Closed-walk bounds for the Γ-matrix Kitaev model on a 1/4-depleted simple cubic lattice, K = (1, 3)

Spins 3/2, each with five anticommuting Hermitian matrices Γ that square to 1, sit on an infinite simple cubic lattice with 1/4 of its sites removed. Its 3D cell has three sites (A1, A2, B), and B(1,0,0) is B shifted by (1,0,0) cells. Each cell's six bonds form two symmetry classes:
class 1, K₁ = 1: A1–B, A1–B(1,0,0), A2–B, A2–B(1,0,0) (making one-dimensional strands)
class 2, K₂ = 3: A1–A2(0,1,0), A1–A2(0,0,1) (making chains)
A site uses a different Γ for each of its bonds in H = Σ K ΓᵢΓⱼ. Bound the ground-state energy per site, e, without assuming a flux sector.

Bounds are rounded outwards (lower ones down, upper ones up). Gaps come from the printed bounds.

Kitaev's mapping turns H into free Majorana fermions with conserved bond signs uᵢⱼ = −uⱼᵢ = ±1. For the best signs, e = −⟨|ε|⟩/2, averaged over the eigenvalues ε of Mᵢⱼ = iKuᵢⱼ. Row sums show |ε| ≤ 8. The moments μₙ = ⟨εⁿ⟩ count closed walks, and odd loops cancel against their reverses. Let w₁, w₂ be the mean product of iu around these loops, from −1 (π flux) to 1:
w₁: A1–B–A2–B(1,0,0), one square a cell
w₂: A1–A2(0,1,0)–B(1,1,0)–A2(1,1,0)–A1(1,0,0)–B(1,0,0), two hexagons a cell
With ΣK² = 20 at A1 and 4 at B,
  μ₂ = 44/3
  μ₄ = 1300/3 + (8/3)w₁
  μ₆ = 43640/3 + 176w₁ + 72w₂
  μ₈ = 516100 + 9888w₁ + 6336w₂ + (11552/3)v
where −1 ≤ v ≤ 1 averages the 17 further loops a cell that 8 steps can trace.

Cauchy–Schwarz gives e ≥ −√μ₂/2 ≥ −1.9149. An even polynomial that touches t = |ε| from above at 2 and 6 uses more:
  10944 + 3760t² − 92t⁴ + t⁶ − 12288t = (t − 2)²(t − 6)²(76 + 16t + t²) ≥ 0.
Averaging gives 12288⟨|ε|⟩ ≤ 122312/3 − (208/3)w₁ + 72w₂, which is at most 40912, at w₁ = −1 and w₂ = 1. So e ≥ −2557/1536 > −1.6648.

For a trial sector, take u = 1 along each bond as listed, but −1 on A2–B and A2(0,0,1)–B(1,0,1), repeated by (1,0,1), (1,0,−1) and (0,1,0). Then w₁ = −1 and w₂ = 1, and this sector has μ₄ = 1292/3 and μ₆ = 43328/3. Hölder's inequality gives e ≤ −√(μ₂³/μ₄)/2 ≤ −1.3533, and polynomials under |ε| of degree 8, 12 and 32 give −1.4719, −1.5152 and −1.5747. An uncertified band sum is −1.5859.

Any even polynomial above |ε| on [0, 8] bounds e from below once every loop is given its worst flux. A linear program picks one of each degree, and Sturm's theorem checks it. The last two columns describe the uncertified optimum, and like the gap they use the loop relations.
degree | loop types | e ≥ | with loop relations | relative gap to −1.5747 | touches at t | w₁, w₂
2 | 0 | −1.9149 | −1.9149 | 22% | 3.8 | –
4 | 1 | −1.7994 | −1.7994 | 14% | 3.2, 8.0 | −1
6 | 2 | −1.6631 | −1.6631 | 5.6% | 1.9, 5.8 | −1, 1
8 | 8 | −1.6504 | −1.6474 | 4.6% | 1.7, 5.7, 8.0 | −1, 1
10 | 20 | −1.6250 | −1.6176 | 2.7% | 1.3, 4.5, 6.2 | −1, 1
12 | 87 | −1.6237 | −1.6125 | 2.4% | 1.3, 4.3, 6.1, 8.0 | −1, 1
The 2354 loop relations at degree 12 are among the linear inequalities that follow when two loops' signs fix that of a third.

The best lower bound is the table's entry for degree 12 with loop relations, from a separate polynomial that isn't printed. So −1.6125 ≤ e ≤ −1.5747. The 0.0378 between the bounds is too wide for this energy argument to fix the sign of w₁ or w₂.